CO₂²⁰⁺ as a symmetric line: a lower bound from the local energy of a Jastrow function, built term by term from a shortlist

Two electrons move around these fixed nuclei, with positions (x, y, z) in bohr:
  1: charge 6 at (0, 0, 0)
  2: charge 8 at (0, 0, 0.32)
  3: charge 8 at (0, 0, −0.32)
E is the ground-state energy. In atomic units, without the constant repulsion between the nuclei, H = −∇²/2 + V, where ∇ acts on the coordinates of both electrons, u is the distance between them, and V is 1/u plus the sum over electrons and nuclei of −(charge)/(distance). Write Δ for ∇².
A variational calculation with many Gaussians gives −138.853, a little above E (computed). The task is to prove a lower bound without a basis set.

Terms that are alike share a coefficient, and are written as sums:
  Σ is over all the nuclei
  Σ_A is over nucleus 1
  Σ_B is over nuclei 2 and 3
  Σ_K is over the pairs (1, 2) and (1, 3), 0.32 apart
  Σ_T is over the triple (1, 2, 3)
Inside a sum, a, b and d are an electron's distances from the first, second and third nucleus. So |∇a| = 1 and Δa = 2/a, and c = ∇a·∇b is the cosine of the angle between the directions to the two nuclei. Also r² = x² + y² + z². A term for one electron stands for its sum over both.
Terms for both electrons depend on u and, inside a sum, on the electrons' distances a₁ and a₂ from the nucleus, on Hylleraas's coordinates s = a₁ + a₂ and t = a₁ − a₂, and on the scalar product h of their positions measured from it. In those terms p = a₁a₂, and c is instead h/p, the cosine of the angle between the electrons. Then
  |∇s|² = 2, |∇t|² = 2, |∇u|² = 2, |∇h|² = (s² + t²)/2, ∇s·∇t = 0, ∇s·∇u = s(1 − c)/u, ∇s·∇h = sc, ∇t·∇u = t(1 + c)/u, ∇t·∇h = −tc, ∇u·∇h = −u, Δs = 2s/p, Δt = −2t/p, Δu = 4/u, Δh = 0.

The local energy of φ = exp(−S) is
  W = Hφ/φ = V + ΔS/2 − |∇S|²/2.
For any state ψ, integration by parts gives ⟨ψ|H − W|ψ⟩ = ∫|∇ψ − ψ∇φ/φ|²/2 ≥ 0, so E ≥ inf W (Barta's inequality). Here S must be finite inside the region. It may have cusps, but no kink across a surface, which would add a delta function to W. W is concave in the coefficients of S, so optimizing them is a convex problem with one constraint for each configuration, and only a few constraints are active. Adding a multiple of f to S changes W at the rate Δf/2 − ∇S·∇f. It can raise the best bound by at most its coefficient times the sum of these rates, weighted by the active constraints' Lagrange multipliers. Limits are for ε → 0⁺. Where W diverges, the constraint is that its leading coefficient is not negative, and the rates are those of that coefficient. The rates use the printed coefficients. Multipliers and optimized values are only computed. The multipliers add up to 1, apart from those where W diverges, and negligible ones are left out. “Proved” means that W ≥ the bound was verified for all configurations by interval arithmetic on boxes, with 1/r as a coordinate far away, and with each pole bounded through its coefficient. In six dimensions that is costly, so only the last S is proved. To keep it affordable, the optimization holds the coefficient of each pole at a nucleus above 0.096, and that of 1/u above 0.15. The proved bound is rounded down, and the gaps and the final percentage come from the printed energies.

Start with S = α Σ_A(a) + β Σ_B(a), a product of orbitals on all the nuclei. W's poles at the nuclei must not be negative, so α ≥ 6 and β ≥ 8. But far away all the ∇a are parallel, so |∇S|² tends to at least 968, and the best bound is only −484. S needs each cusp only near its own nucleus.

The first new term comes from a scan of logarithms and reciprocals of sums over the nuclei, with constants sized from the charges and the variational calculation. Every candidate in turn is added, with all the coefficients roughly optimized, and one is picked by how much of the gap to the computed E it closes, with a penalty for its length. The other candidates shown are sampled afterwards, favouring those that gain, but leaving out any that beat it or nearly tie. The numbers shown come from optimizing every table again, more thoroughly, after the whole search.

Round 1. About 70 candidates are tried for a term γf, including these:
  f = ln(Σ(exp(−6a))), for which, with m for the sum, ∇m = Σ((−6 exp(−6a))∇a), Δm = Σ((36 − 12/a) exp(−6a)) and Δf = Δm/m − |∇m|²/m².
  f = ln(Σ(1/(1 + a)²)), for which, with m for the sum, ∇m = Σ((−2/(1 + a)³)∇a), Δm = Σ(6/(1 + a)⁴ − 4/(a(1 + a)³)) and Δf = Δm/m − |∇m|²/m².
  f = ln(Σ(1/(1 + a)⁴)), for which, with m for the sum, ∇m = Σ((−4/(1 + a)⁵)∇a), Δm = Σ(20/(1 + a)⁶ − 8/(a(1 + a)⁵)) and Δf = Δm/m − |∇m|²/m².
  f = ln(Σ(exp(−10a))), for which, with m for the sum, ∇m = Σ((−10 exp(−10a))∇a), Δm = Σ((100 − 20/a) exp(−10a)) and Δf = Δm/m − |∇m|²/m².
With all the coefficients optimized again:
  f | best γ | bound
  ln(Σ(exp(−6a))) | −1.4 | −142.3
  ln(Σ(1/(1 + a)²)) | −11 | −155.4
  ln(Σ(1/(1 + a)⁴)) | −3.5 | −151.9
  ln(Σ(exp(−10a))) | −0.66 | −153.3
Keep ln(Σ(exp(−6a))), so that S = α Σ_A(a) + β Σ_B(a) + γ ln(Σ(exp(−6a))).
The optimum has γ ≈ −1.4, β ≈ 1.13 and α ≈ −0.406, and before rounding gives inf W ≈ −142.3 (computed), which leaves a gap of 3.4 to the computed E.
At the optimum, the active constraints are:
  (1) electron 1 at (0.122, 0, −0.103), 0.16 from nucleus 1; electron 2 at (−0.123, 0, 0.105), 0.16 from nucleus 1; u ≈ 0.32: multiplier 0.63
  (2) electron 1 at (−0.01, 0, 0.412), 0.093 from nucleus 2; electron 2 at (0.093, 0, −0.042), 0.10 from nucleus 1; u ≈ 0.47: multiplier 0.37
  (3) electron 1 at (ε, 0, 0), on nucleus 1; electron 2 at (−0.2, 0, 1.5), 1.2 from nucleus 2; u ≈ 1.5: εW → α − 4.64γ − 6 (to three digits), multiplier 0.39

Later terms often gain nothing until others are there, so a larger search, which is not shown, first makes a shortlist. From about 250 simple terms, sized in the same way, it adds many to S, picking each to reduce the mean square of W's shortfall below a goal near the computed E. It then drops the least useful of them until 10 are left, and repeats the adding and dropping twice more.
The later rounds go back to the S of round 1, and only decide in what order to add these terms, and when to stop. Each optimizes roughly with every unused one, then fully with the three that look best, and keeps the best of those. Their pairs are tried too, and the best pair is kept instead if it does clearly better and none of the three gains much alone. Only then are the pairs shown, without near-ties. A few other terms are drawn at random for comparison. They are never kept, and are left out if they nearly tie with the best of the three, or beat it.

Round 2. The shortlist has 10 candidates for a term δf, and these look best:
  f = ln(0.5 + u), Δf = 4/(u(0.5 + u)) − 2/(0.5 + u)².
  f = Σ_K((a − b)³), Δf = Σ_K(−6a²/b + 30a + 6b²/a − 30b − 12ac + 12bc).
  f = ln(Σ(1/(0.1 + a))), for which, with m for the sum, ∇m = Σ((−1/(0.1 + a)²)∇a), Δm = Σ(2/(0.1 + a)³ − 2/(a(0.1 + a)²)) and Δf = Δm/m − |∇m|²/m².
Others, for comparison:
  f = ln(1.5 Σ_A(exp(−15a)) + Σ_B(exp(−15a))).
  f = Σ_B(t²/(0.2 + u)²), Δf = Σ_B(4/(0.2 + u)² − 4t²/(p(0.2 + u)²) − 8t²(2 + c)/(u(0.2 + u)³) + 12t²/(0.2 + u)⁴).
  f = Σ(h/(1 + s)³), Δf = Σ(−6hs/(p(1 + s)⁴) − 6sc/(1 + s)⁴ + 24h/(1 + s)⁵).
With all the coefficients optimized again:
  f | rates at (1), (2), (3) | weighted sum | best δ | bound
  ln(0.5 + u) | −6.7, −10, 0 | −7.9 | −0.13 | −141.8
  Σ_K((a − b)³) | −1.1, −3.2, 0.61 | −1.6 | −0.21 | −142.2
  ln(Σ(1/(0.1 + a))) | 8.9, 14, −6.8 | 8.1 | 0.033 | −142.2
  ln(1.5 Σ_A(exp(−15a)) + Σ_B(exp(−15a))) | 35, −50, −15 | −2.3 | no gain (meaning under about 1% of what is left to gain)
  Σ_B(t²/(0.2 + u)²) | 5.9, −2.0, 0 | 3.0 | no gain
  Σ(h/(1 + s)³) | 1.4, 1.8, 0 | 1.5 | 0.24 | −142.0
Keep ln(0.5 + u), so that S = α Σ_A(a) + β Σ_B(a) + γ ln(Σ(exp(−6a))) + δ ln(0.5 + u).
The optimum has δ ≈ −0.132, γ ≈ −1.39, β ≈ 1.19 and α ≈ −0.347, and before rounding gives inf W ≈ −141.83 (computed), which leaves a gap of 3.0.
At the optimum, the active constraints are:
  (1) electron 1 at (0.114, 0, 0.178), 0.18 from nucleus 2; electron 2 at (0.114, 0, −0.178), 0.18 from nucleus 3; u ≈ 0.36: multiplier 0.46
  (2) electron 1 at (0.04, 0, 0.41), 0.098 from nucleus 2; electron 2 at (0.1, 0, 0), 0.10 from nucleus 1; u ≈ 0.41: multiplier 0.45
  (3) electron 1 at (0.1, 0, −0.01), 0.10 from nucleus 1; electron 2 at (0.13, 0, 0.26), 0.14 from nucleus 2; u ≈ 0.27: multiplier 0.09

Round 3. The shortlist has nine candidates for a term ηf, and these look best:
  f = Σ_B(t²/(0.5 + u)²), Δf = Σ_B(4/(0.5 + u)² − 4t²/(p(0.5 + u)²) − 8t²(2 + c)/(u(0.5 + u)³) + 12t²/(0.5 + u)⁴).
  f = ln(Σ(1/(0.1 + a))).
  f = ln(Σ(1/(0.01 + a²))), for which, with m for the sum, ∇m = Σ((−2a/(0.01 + a²)²)∇a), Δm = Σ(8a²/(0.01 + a²)³ − 6/(0.01 + a²)²) and Δf = Δm/m − |∇m|²/m².
Another, for comparison:
  f = ln(0.2 + u), Δf = 4/(u(0.2 + u)) − 2/(0.2 + u)².
With all the coefficients optimized again:
  f | rates at (1), (2), (3) | weighted sum | best η | bound
  Σ_B(t²/(0.5 + u)²) | −5.8, −2.8, −2.5 | −4.2 | −0.10 | −141.54
  ln(Σ(1/(0.1 + a))) | 5.8, 16, 9.6 | 11 | 0.038 | −141.64
  ln(Σ(1/(0.01 + a²))) | 35, −8.4, 6.8 | 13 | 0.041 | −141.59
  ln(0.2 + u) | 6.70, −10.6, 9.95 | −0.79 | −0.089 | −141.75
Some pairs, as ηf + ζg:
  f | g | best η, ζ | bound
  ln(Σ(1/(0.01 + a²))) | ln(Σ(1/(0.1 + a))) | 0.037, 0.11 | −141.02
  Σ_B(t²/(0.5 + u)²) | ln(Σ(1/(0.1 + a))) | −0.10, 0.030 | −141.32
  Σ_B(t²/(0.5 + u)²) | ln(Σ(1/(0.01 + a²))) | −0.093, 0.032 | −141.42
Keep ln(Σ(1/(0.01 + a²))) and ln(Σ(1/(0.1 + a))), so that S = α Σ_A(a) + β Σ_B(a) + γ ln(Σ(exp(−6a))) + δ ln(0.5 + u) + η ln(Σ(1/(0.01 + a²))) + ζ ln(Σ(1/(0.1 + a))).
The optimum has ζ ≈ 0.107, η ≈ 0.0366, δ ≈ −0.0788, γ ≈ −1.54, β ≈ 1.02 and α ≈ −0.308, and before rounding gives inf W ≈ −141.02 (computed), which leaves a gap of 2.2.
At the optimum, the active constraints are:
  (1) electron 1 at (0.156, 0.002, 0.178), 0.21 from nucleus 2; electron 2 at (0.156, 0, −0.177), 0.21 from nucleus 3; u ≈ 0.36: multiplier 0.64
  (2) electron 1 at (0.008, 0, 0.368), 0.049 from nucleus 2; electron 2 at (0.058, 0, 0.002), 0.058 from nucleus 1; u ≈ 0.37: multiplier 0.19
  (3) electron 1 at (−0.18, 0, 0.13), 0.22 from nucleus 1; electron 2 at (0.18, 0, −0.13), 0.22 from nucleus 1; u ≈ 0.44: multiplier 0.15
  (4) electron 1 at (0.05, 0, 0), 0.050 from nucleus 1; electron 2 at (0.26, 0, 0.21), 0.28 from nucleus 2; u ≈ 0.30: multiplier 0.02
  (5) electron 1 at (ε, 0, 0), on nucleus 1; electron 2 at (0.18, 0, 0.18), 0.23 from nucleus 2; u ≈ 0.25: εW → α − 4.64γ − 6.77ζ − 6 (to three digits), multiplier 0.38

Round 4. The shortlist has seven candidates for a term κf, and these look best:
  f = Σ_K(a/(0.5 + b)), Δf = Σ_K(2/(a(0.5 + b)) − 2a/(b(0.5 + b)²) − 2c/(0.5 + b)² + 2a/(0.5 + b)³).
  f = Σ_K((a − b)³).
  f = Σ_B(t²/(0.5 + u)²).
Others, for comparison:
  f = Σ_B(√(0.05 + a²)), Δf = Σ_B(3/√(0.05 + a²) − a²/((0.05 + a²)√(0.05 + a²))).
  f = ln(10 Σ_A(exp(−6a)) + Σ_B(exp(−6a))).
With all the coefficients optimized again:
  f | rates at (1), (2), (3), (4), (5) | weighted sum | best κ | bound
  Σ_K(a/(0.5 + b)) | −2.4, −6.0, −7.6, 25, 2.4 | −2.4 | −0.22 | −140.57
  Σ_K((a − b)³) | 0.010, −3.9, −1.1, 2.2, 0.61 | −0.62 | −0.22 | −140.93
  Σ_B(t²/(0.5 + u)²) | −2.8, −9.6, 4.6, −1.2, 0 | −3.0 | −0.069 | −140.89
  Σ_B(√(0.05 + a²)) | 1.2, 0.28, −1.4, −0.86, 0 | 0.59 | 0.58 | −140.80
  ln(10 Σ_A(exp(−6a)) + Σ_B(exp(−6a))) | 13, −61, 23, −50, −5.8 | −3.0 | −0.090 | −140.84
Keep Σ_K(a/(0.5 + b)), so that S = α Σ_A(a) + β Σ_B(a) + γ ln(Σ(exp(−6a))) + δ ln(0.5 + u) + η ln(Σ(1/(0.01 + a²))) + ζ ln(Σ(1/(0.1 + a))) + κ Σ_K(a/(0.5 + b)).
The optimum has κ ≈ −0.224, ζ ≈ 0.113, η ≈ 0.0333, δ ≈ −0.0727, γ ≈ −1.5, β ≈ 0.912 and α ≈ 0.435, and before rounding gives inf W ≈ −140.57 (computed), which leaves a gap of 1.7.
At the optimum, the active constraints with the largest multipliers, apart from those where W diverges, are:
  (1) electron 1 at (0.124, 0.001, 0.18), 0.19 from nucleus 2; electron 2 at (0.124, 0, −0.18), 0.19 from nucleus 3; u ≈ 0.36: multiplier 0.596
  (2) electron 1 at (0.06, 0, 0.02), 0.063 from nucleus 1; electron 2 at (0.15, 0, 0.65), 0.36 from nucleus 2; u ≈ 0.64: multiplier 0.21
  (3) electron 1 at (0.01, 0, 0.37), 0.051 from nucleus 2; electron 2 at (0.14, 0, −0.14), 0.20 from nucleus 1; u ≈ 0.53: multiplier 0.18
  (4) electron 1 at (−0.26, 0, 0), 0.26 from nucleus 1; electron 2 at (0.26, 0, 0), 0.26 from nucleus 1; u ≈ 0.52: multiplier 0.007

Round 5. The shortlist has six candidates for a term νf, and these look best:
  f = Σ_B(t²/(0.5 + u)²).
  f = z²/√(0.05 + r²), Δf = −7z²/((0.05 + r²)√(0.05 + r²)) + 3r²z²/((0.05 + r²)²√(0.05 + r²)) + 2/√(0.05 + r²).
  f = Σ(t²/(1 + s + u)²), Δf = Σ(4/(1 + s + u)² − 4t²/(p(1 + s + u)²) − 8t²(2 + c)/(u(1 + s + u)³) − 4st²/(p(1 + s + u)³) + 12st²(1 − c)/(u(1 + s + u)⁴) + 24t²/(1 + s + u)⁴).
Others, for comparison:
  f = Σ_A(u²/(1 + s)³), Δf = Σ_A(12/(1 + s)³ − 12s(1 − c)/(1 + s)⁴ − 6su²/(p(1 + s)⁴) + 24u²/(1 + s)⁵).
  f = Σ_B(t²u/(0.2 + s)²), Δf = Σ_B(4t²(2 + c)/(u(0.2 + s)²) + 4u/(0.2 + s)² − 4t²u/(p(0.2 + s)²) + 4st²(c − 1)/(u(0.2 + s)³) − 4st²u/(p(0.2 + s)³) + 12t²u/(0.2 + s)⁴).
With all the coefficients optimized again:
  f | best ν | bound
  Σ_B(t²/(0.5 + u)²) | −0.070 | −140.26
  z²/√(0.05 + r²) | −0.10 | −140.45
  Σ(t²/(1 + s + u)²) | −0.25 | −140.39
  Σ_A(u²/(1 + s)³) | 0.33 | −140.51
  Σ_B(t²u/(0.2 + s)²) | no gain
Keep Σ_B(t²/(0.5 + u)²), so that S = α Σ_A(a) + β Σ_B(a) + γ ln(Σ(exp(−6a))) + δ ln(0.5 + u) + η ln(Σ(1/(0.01 + a²))) + ζ ln(Σ(1/(0.1 + a))) + κ Σ_K(a/(0.5 + b)) + ν Σ_B(t²/(0.5 + u)²).
The optimum has ν ≈ −0.0697, κ ≈ −0.302, ζ ≈ 0.1, η ≈ 0.0295, δ ≈ −0.115, γ ≈ −1.47, β ≈ 0.898 and α ≈ 0.715, and before rounding gives inf W ≈ −140.26 (computed), which leaves a gap of 1.4.
At the optimum, the active constraints are:
  (1) electron 1 at (0.03, 0.14, 0.18), 0.20 from nucleus 2; electron 2 at (0.15, 0, −0.18), 0.21 from nucleus 3; u ≈ 0.40: multiplier 0.66
  (2) electron 1 at (0, 0, 0.383), 0.063 from nucleus 2; electron 2 at (0, 0, −0.604), 0.28 from nucleus 3; u ≈ 0.99: multiplier 0.13
  (3) electron 1 at (0.02, 0, 0.05), 0.054 from nucleus 1; electron 2 at (0.05, 0, 0.26), 0.078 from nucleus 2; u ≈ 0.21: multiplier 0.12
  (4) electron 1 at (0.05, 0, 0.05), 0.071 from nucleus 1; electron 2 at (0.04, 0, 0.6), 0.28 from nucleus 2; u ≈ 0.55: multiplier 0.05
  (5) electron 1 at (0, 0, 0.06), 0.060 from nucleus 1; electron 2 at (0, 0, 0.38), 0.060 from nucleus 2; u ≈ 0.32: multiplier 0.04
  (6) electron 1 at (ε, 0, 0.32), on nucleus 2; electron 2 at (0.7/ε, 0, 0.7/ε), far away: εW → β − 5.14γ − 7.28ζ − 1.28κ − 8 (to three digits), multiplier 0.53

Round 6. The shortlist has five candidates for a term τf, and these look best:
  f = z²/√(0.05 + r²).
  f = Σ_A(t²/(0.2 + s + u)²), Δf = Σ_A(4/(0.2 + s + u)² − 4t²/(p(0.2 + s + u)²) − 8t²(2 + c)/(u(0.2 + s + u)³) − 4st²/(p(0.2 + s + u)³) + 12st²(1 − c)/(u(0.2 + s + u)⁴) + 24t²/(0.2 + s + u)⁴).
  f = Σ_K(1/(0.005 + ab)), Δf = Σ_K(−2a/(b(0.005 + ab)²) − 2b/(a(0.005 + ab)²) − 2c/(0.005 + ab)² + 2a²/(0.005 + ab)³ + 2b²/(0.005 + ab)³ + 4abc/(0.005 + ab)³).
Others, for comparison:
  f = Σ(t²u/(1 + s)³), Δf = Σ(4t²(2 + c)/(u(1 + s)³) + 4u/(1 + s)³ − 4t²u/(p(1 + s)³) + 6st²(c − 1)/(u(1 + s)⁴) − 6st²u/(p(1 + s)⁴) + 24t²u/(1 + s)⁵).
  f = ln(0.03 Σ_A(exp(−15a)) + Σ_B(exp(−15a))).
  f = Σ_T(abd/(a + b + d)²).
With all the coefficients optimized again:
  f | rates at (1), (2), (3), (4), (5), (6) | weighted sum | best τ | bound
  z²/√(0.05 + r²) | 1.9, −26, 3.4, −10, −12, 0 | −2.7 | −0.093 | −140.08
  Σ_A(t²/(0.2 + s + u)²) | 1.7, 0.68, −13, −7.7, −14, 0 | −1.3 | −0.021 | −140.24
  Σ_K(1/(0.005 + ab)) | 1700, 5500, 830, 2800, 5800, −13000 | −4600 | −0.000014 | −140.22
  Σ(t²u/(1 + s)³) | 0.85, −3.9, 1.3, −1.4, −0.37, 0 | 0.13 | no gain
  ln(0.03 Σ_A(exp(−15a)) + Σ_B(exp(−15a))) | −3.2, 24, −140, 110, −120, −15 | −23 | −0.0031 | −140.21
  Σ_T(abd/(a + b + d)²) | −0.632, −0.354, 2.33, −0.352, 2.20, 0.222 | 0.0045 | no gain
Keep z²/√(0.05 + r²), so that S = α Σ_A(a) + β Σ_B(a) + γ ln(Σ(exp(−6a))) + δ ln(0.5 + u) + η ln(Σ(1/(0.01 + a²))) + ζ ln(Σ(1/(0.1 + a))) + κ Σ_K(a/(0.5 + b)) + ν Σ_B(t²/(0.5 + u)²) + τz²/√(0.05 + r²).
The optimum has τ ≈ −0.0928, ν ≈ −0.0716, κ ≈ −0.413, ζ ≈ 0.0756, η ≈ 0.0205, δ ≈ −0.113, γ ≈ −1.41, β ≈ 0.899 and α ≈ 1.14, and before rounding gives inf W ≈ −140.08 (computed), which leaves a gap of 1.2.
At the optimum, the active constraints with the largest multipliers, apart from those where W diverges, are:
  (1) electron 1 at (0.06, 0, 0.04), 0.072 from nucleus 1; electron 2 at (0.07, 0, 0.28), 0.081 from nucleus 2; u ≈ 0.24: multiplier 0.33
  (2) electron 1 at (0.17, 0, −0.05), 0.18 from nucleus 1; electron 2 at (0.04, 0, 0.53), 0.21 from nucleus 2; u ≈ 0.59: multiplier 0.24
  (3) electron 1 at (−0.05, 0.14, 0.17), 0.21 from nucleus 2; electron 2 at (0.15, 0, −0.17), 0.21 from nucleus 3; u ≈ 0.42: multiplier 0.2
  (4) electron 1 at (−0.2, 0, 0), 0.20 from nucleus 1; electron 2 at (0.2, 0, 0), 0.20 from nucleus 1; u ≈ 0.40: multiplier 0.16

Round 7. The shortlist has four candidates for a term ξf, and these look best:
  f = Σ_K((a − b)³).
  f = Σ_K(1/(0.005 + ab)).
  f = Σ_A(t²/(0.2 + s + u)²).
Others, for comparison:
  f = Σ_A(√(0.05 + a²)), Δf = Σ_A(3/√(0.05 + a²) − a²/((0.05 + a²)√(0.05 + a²))).
  f = Σ_B(u²/(0.3 + s)²), Δf = Σ_B(12/(0.3 + s)² − 8s(1 − c)/(0.3 + s)³ − 4su²/(p(0.3 + s)³) + 12u²/(0.3 + s)⁴).
With all the coefficients optimized again:
  f | best ξ | bound
  Σ_K((a − b)³) | −0.093 | −140.04
  Σ_K(1/(0.005 + ab)) | −0.000020 | −139.93
  Σ_A(t²/(0.2 + s + u)²) | −0.032 | −140.06
  Σ_A(√(0.05 + a²)) | 0.20 | −140.04
  Σ_B(u²/(0.3 + s)²) | 0.017 | −140.06
Keep Σ_K(1/(0.005 + ab)), so that S = α Σ_A(a) + β Σ_B(a) + γ ln(Σ(exp(−6a))) + δ ln(0.5 + u) + η ln(Σ(1/(0.01 + a²))) + ζ ln(Σ(1/(0.1 + a))) + κ Σ_K(a/(0.5 + b)) + ν Σ_B(t²/(0.5 + u)²) + τz²/√(0.05 + r²) + ξ Σ_K(1/(0.005 + ab)).
The optimum has ξ ≈ −0.0000201, τ ≈ −0.122, ν ≈ −0.0787, κ ≈ −0.432, ζ ≈ 0.0969, η ≈ 0.0107, δ ≈ −0.125, γ ≈ −1.38, β ≈ 0.924 and α ≈ 1.24, and before rounding gives inf W ≈ −139.93 (computed), which leaves a gap of 1.1.
At the optimum, the active constraints with the largest multipliers are:
  (1) electron 1 at (0.17, 0, −0.04), 0.17 from nucleus 1; electron 2 at (0.08, 0, 0.48), 0.18 from nucleus 2; u ≈ 0.53: multiplier 0.281
  (2) electron 1 at (0.035, 0, 0.048), 0.059 from nucleus 1; electron 2 at (0.047, 0, 0.264), 0.073 from nucleus 2; u ≈ 0.22: multiplier 0.24
  (3) electron 1 at (0.05, 0.13, 0.18), 0.20 from nucleus 2; electron 2 at (0.14, 0, −0.18), 0.20 from nucleus 3; u ≈ 0.39: multiplier 0.23
  (4) electron 1 at (−0.19, 0, 0), 0.19 from nucleus 1; electron 2 at (0.19, 0, 0), 0.19 from nucleus 1; u ≈ 0.38: multiplier 0.21

Round 8. The shortlist has three candidates for a term θf:
  f = Σ(t²/(1 + s + u)²).
  f = Σ_A(t²/(0.2 + s + u)²).
  f = Σ_K((a − b)³).
Others, for comparison:
  f = Σ_A(t²/(1 + s + u)²), Δf = Σ_A(4/(1 + s + u)² − 4t²/(p(1 + s + u)²) − 8t²(2 + c)/(u(1 + s + u)³) − 4st²/(p(1 + s + u)³) + 12st²(1 − c)/(u(1 + s + u)⁴) + 24t²/(1 + s + u)⁴).
  f = Σ_B(t²/(0.2 + s + u)²), Δf = Σ_B(4/(0.2 + s + u)² − 4t²/(p(0.2 + s + u)²) − 8t²(2 + c)/(u(0.2 + s + u)³) − 4st²/(p(0.2 + s + u)³) + 12st²(1 − c)/(u(0.2 + s + u)⁴) + 24t²/(0.2 + s + u)⁴).
With all the coefficients optimized again:
  f | best θ | bound
  Σ(t²/(1 + s + u)²) | no gain
  Σ_A(t²/(0.2 + s + u)²) | −0.056 | −139.89
  Σ_K((a − b)³) | −0.074 | −139.91
  Σ_A(t²/(1 + s + u)²) | no gain
  Σ_B(t²/(0.2 + s + u)²) | no gain
Some pairs, as θf + ωg:
  f | g | best θ, ω | bound
  Σ_A(t²/(0.2 + s + u)²) | Σ(t²/(1 + s + u)²) | −0.088, 0.26 | −139.81
  Σ_A(t²/(0.2 + s + u)²) | Σ_K((a − b)³) | −0.062, −0.11 | −139.84
  Σ_K((a − b)³) | Σ(t²/(1 + s + u)²) | −0.11, 0.14 | −139.88
Keep Σ_A(t²/(0.2 + s + u)²) and Σ(t²/(1 + s + u)²), so that S = α Σ_A(a) + β Σ_B(a) + γ ln(Σ(exp(−6a))) + δ ln(0.5 + u) + η ln(Σ(1/(0.01 + a²))) + ζ ln(Σ(1/(0.1 + a))) + κ Σ_K(a/(0.5 + b)) + ν Σ_B(t²/(0.5 + u)²) + τz²/√(0.05 + r²) + ξ Σ_K(1/(0.005 + ab)) + θ Σ_A(t²/(0.2 + s + u)²) + ω Σ(t²/(1 + s + u)²).
The optimum has ω ≈ 0.259, θ ≈ −0.088, ξ ≈ −0.000017, τ ≈ −0.118, ν ≈ −0.138, κ ≈ −0.436, ζ ≈ 0.0982, η ≈ 0.0103, δ ≈ −0.144, γ ≈ −1.38, β ≈ 0.946 and α ≈ 1.22, and before rounding gives inf W ≈ −139.81 (computed), which leaves a gap of 0.96.
The search went on, but no later round gained much, so the rest of the shortlist is left unused.

With the coefficients rounded one at a time, optimizing the rest again, and with room left for the interval arithmetic,
  S = 1.2 Σ_A(a) + 0.94 Σ_B(a) − 1.388 ln(Σ(exp(−6a))) − 0.15 ln(0.5 + u) + 0.012 ln(Σ(1/(0.01 + a²))) + 0.1 ln(Σ(1/(0.1 + a))) − 0.43 Σ_K(a/(0.5 + b)) − 0.15 Σ_B(t²/(0.5 + u)²) − 0.11z²/√(0.05 + r²) − 0.000016 Σ_K(1/(0.005 + ab)) − 0.1 Σ_A(t²/(0.2 + s + u)²) + 0.3 Σ(t²/(1 + s + u)²)
is proved to give E ≥ −139.92. Without the electrons' repulsion the energy would be −142.57 (computed), so the bound recovers about 71% of what the repulsion adds.